Weighted clusters for the spin-1/2 ring-exchange model on the maple-leaf lattice, J = (1, 0.8, 1), K = 0.3

Spins 1/2 sit on the infinite maple-leaf lattice (3⁴.6). Its 2D cell has six sites (A1 to A6), and A4(0,−1) is A4 shifted by (0,−1) cells. Each cell's 15 bonds form three symmetry classes:
class 1, J₁ = 1: A1–A2, A1–A5, A2–A5, A3–A4, A3–A6, A4–A6 (making triangles)
class 2, J₂ = 0.8: A1–A4(0,−1), A2–A6, A3–A5(−1,0) (making dimers)
class 3, J₃ = 1: A1–A3(1,0), A1–A6(0,−1), A2–A3, A2–A4(0,−1), A4–A5(−1,0), A5–A6 (making hexagons)
H = Σ J Sᵢ·Sⱼ + K Σ R counts each bond once, with K = 0.3 and ħ = 1. Each cell has a term R on the rings A1–A2–A4(0,−1)–A6(0,−1), A1–A3(1,0)–A4(1,0)–A5 and A2–A3–A6–A5. It is the cyclic permutation of the four spins plus its inverse. Bound the ground-state energy per site, e.

Bounds are rounded outwards (lower ones down, upper ones up). Unless stated otherwise, gaps and percentages come from the printed numbers.

Let c₁, c₂, c₃ be the means of ⟨S·S⟩ over each class and r that of ⟨R⟩ over the rings. Then e = c₁ + 0.4 c₂ + c₃ + 0.15 r. One bond has S·S = −3/4, 1/4 at total spin 0, 1, with levels −0.75, 0.25 in classes 1 and 3; −0.6, 0.2 in class 2. R lies between −2 and 2. Term by term, e ≥ −2 × 0.75 − 0.6 = −2.1000.

Any state bounds e from above. These repeat a unit along the given cell vectors, perhaps with commuting or disjoint gates on top, so that interval arithmetic can evaluate them on the infinite lattice.
optimized unit | repeated by | e ≤
18 unentangled spins | (1,2) (1,−1) | −0.3402
one 16-site and one 8-site cluster | (2,0) (1,2) | −0.4811
one 16-site and one 8-site cluster joined by five 4-site gates | (2,0) (1,2) | −0.5011

For Anderson's cluster bound, spread one cell's total couplings, 6 for c₁, 2.4 for c₂, 6 for c₃ and 0.9 for r, over the matching terms in a cluster, to make an operator W. Averaged over its symmetry copies, ⟨W⟩ = 6e in the ground state, so e ≥ λ/6 for its lowest eigenvalue λ. The weights can be tuned, and other terms added with weights that cancel over equivalent places, since neither changes that average. These are six of 47 clusters tried with tuned weights, each the best trade-off of bound and simplicity in its size range, except III, picked as a weaker contrast:
I, a class-2 bond with two of its six neighbours and two further sites: A1, A4(0,−1), A2, A6(0,−1), A6, A2(0,−1)
II, A1 with its five neighbours and two further sites: A1, A3(1,0), A5, A2, A4(0,−1), A6(0,−1), A4(1,0), A6
III, a class-2 bond with its six neighbours and two further sites: A1, A4(0,−1), A2, A6(0,−1), A5, A3(0,−1), A3(1,0), A5(−1,−1), A6, A2(0,−1)
IV, A1 with its five neighbours and five further sites: A1, A3(1,0), A5, A2, A4(0,−1), A6(0,−1), A4(1,0), A6(1,0), A2(1,0), A6, A3
V, a triangle with its seven neighbours and three further sites: A1, A5, A3(1,0), A4(1,0), A2, A6(1,0), A2(1,0), A4(0,−1), A6(0,−1), A6, A3, A1(1,1), A5(1,0)
VI, a triangle with its seven neighbours and four further sites: A1, A5, A3(1,0), A4(1,0), A2, A6(1,0), A2(1,0), A4(0,−1), A6(0,−1), A6, A3, A1(1,1), A5(1,0), A3(0,−1)

The table has certified lower bounds on e, with the number of free weights in brackets. The gap is from a row's best bound to the best trial state's energy, relative to 0.5386, that state's depth below the infinite-temperature energy 0.0375.
cluster | sites | bonds by class | equal weights | tuned weights | added pair terms | added four-site terms | gap | seconds
I | 6 | 2+3+2 | −0.8433 | −0.6869 (1) | none free | none free | 34% | <0.1
II | 8 | 5+3+5 | −0.7083 | −0.6217 (11) | −0.6144 (19) | −0.6041 (109) | 19% | 0.6
III | 10 | 6+5+6 | −0.8107 | −0.6710 (6) | −0.6609 (10) | −0.6335 (40) | 25% | 0.9
IV | 11 | 8+4+7 | −0.6870 | −0.6034 (18) | −0.5975 (38) | not run | 18% | 3
V | 13 | 9+5+9 | −0.6603 | −0.5913 (23) | −0.5856 (57) | not run | 16% | 10
VI | 14 | 11+5+9 | −0.6681 | −0.5913 (25) | −0.5844 (67) | not run | 15% | 22
On VI, tuned weights close 46% of the gap from −0.6681 and added pair terms 4.1%. The 8 sites of II beat the 10 of III by 0.0294.

Number the sites of II from 1 to 8. Each row's terms share its weight evenly.
for | terms | equal weight | mean in a ground state of that W | tuned weight
c₁ | 1–3 | 1.2 | −0.081 | 2.12
c₁ | 1–4 | 1.2 | −0.143 | 1.68
c₁ | 2–7 | 1.2 | −0.562 | 0.95
c₁ | 3–4 | 1.2 | −0.116 | 0.56
c₁ | 5–6 | 1.2 | −0.349 | 0.69
c₂ | 1–5 | 0.8 | 0.202 | 0.9
c₂ | 2–3 | 0.8 | 0.157 | 1.52
c₂ | 4–8 | 0.8 | 0.086 | −0.02
c₃ | 1–2 | 1.2 | −0.287 | 1.99
c₃ | 1–6 | 1.2 | −0.162 | 1.73
c₃ | 3–7 | 1.2 | −0.127 | 1.17
c₃ | 3–8 | 1.2 | −0.660 | 0.13
c₃ | 4–5 | 1.2 | −0.333 | 0.98
r | 1–2–7–3 | 0.45 | −1.005 | 0.47
r | 1–4–5–6 | 0.45 | −1.710 | 0.43
Equal weights let c₃ be −0.660 on 3–8 but −0.127 on the equivalent 3–7. Tuning gives these two terms the weights 0.13 and 1.2, and both means become −0.277 in a mixture of the tuned W's lowest states. For total Sᶻ = 0, 1, 2, 3, 4, W's lowest levels are −3.7310, −3.7300, −3.7288, −2.1775, 5.4000. With these rounded weights, interval Cholesky factorization proves W ≥ −3.7311, so e ≥ −0.6219. The table's −0.6217 comes from a separate certificate, with the weights tuned to seven decimals.

That optimum still tells apart operators that the lattice makes equivalent. Added terms equalize the sets (a), (b) and (c) in turn, each the best of up to four tried, using five of the eight further free weights.
set | added terms | mean just before its turn | weight
(a) | S·S on 2–5 | −0.0001 | 0.096
(a) | S·S on 2–8 | −0.264 | −0.148
(a) | S·S on 5–8 | 0.0004 | 0.052
(b) | S·S on 1–7 | 0.159 | −0.445
(b) | S·S on 4–6 | 0.228 | 0.445
(c) | S·S on 1–8 | 0.009 | 0.013
(c) | S·S on 2–4 | −0.033 | −0.135
(c) | S·S on 3–5 | 0.033 | 0.122
The 15 earlier weights are now 2.034, 1.632, 0.941, 0.606, 0.787, 0.788, 1.512, 0.1, 1.969, 1.554, 1.338, 0.285, 0.854, 0.506, 0.394. With this rounding, W ≥ −3.6915, so e ≥ −0.6153, a gain of 0.0066. With unrounded weights, the three steps bring 22%, 68% and 10% of the gain. The table's −0.6144 comes from a separate certificate, with all 19 free weights tuned to seven decimals.

The best lower bound is the table's entry for VI with added pair terms, whose certificate isn't printed. So −0.5844 ≤ e ≤ −0.5011, which is 0.1609 to 0.2442 below the unentangled state's −0.3402. Diagonalizing 18 sites with periods (1,2) (1,−1) gives an uncertified −0.5439.
uncertified mean | optimum of cluster VI | best trial state | difference × coefficient in e
c₁ | −0.1827 | −0.1864 | −0.0037
c₂ | 0.0978 | 0.0560 | −0.0167
c₃ | −0.2820 | −0.2433 | 0.0387
r | −1.0588 | −0.6255 | 0.0650
The last column adds up to 0.0833, which is cluster VI's gap.

Retuning cluster V, without added terms, at other values of K gives these bounds, beside its uncertified means:
K | e ≥ | c₁ | c₂ | c₃ | r
−0.3 | −0.6790 | −0.19 | 0.05 | −0.40 | 0.76
−0.1 | −0.6083 | −0.18 | 0.04 | −0.41 | 0.64
0.1 | −0.5583 | −0.16 | 0.04 | −0.43 | 0.30
0.5 | −0.7122 | −0.20 | 0.12 | −0.25 | −1.24
0.7 | −0.8381 | −0.19 | 0.11 | −0.25 | −1.27
1.1 | −1.0953 | −0.19 | 0.11 | −0.24 | −1.30
Used as a trial state at another K, the original ground state has energy e + (0.5 r)(K − 0.3), which can't be below that row's bound. Since e ≤ −0.5011, K = 1.1 gives r ≥ (−1.0953 + 0.5011)/0.4 ≥ −1.486 and K = −0.1 gives r ≤ (−0.6083 + 0.5011)/(−0.2) ≤ 0.536.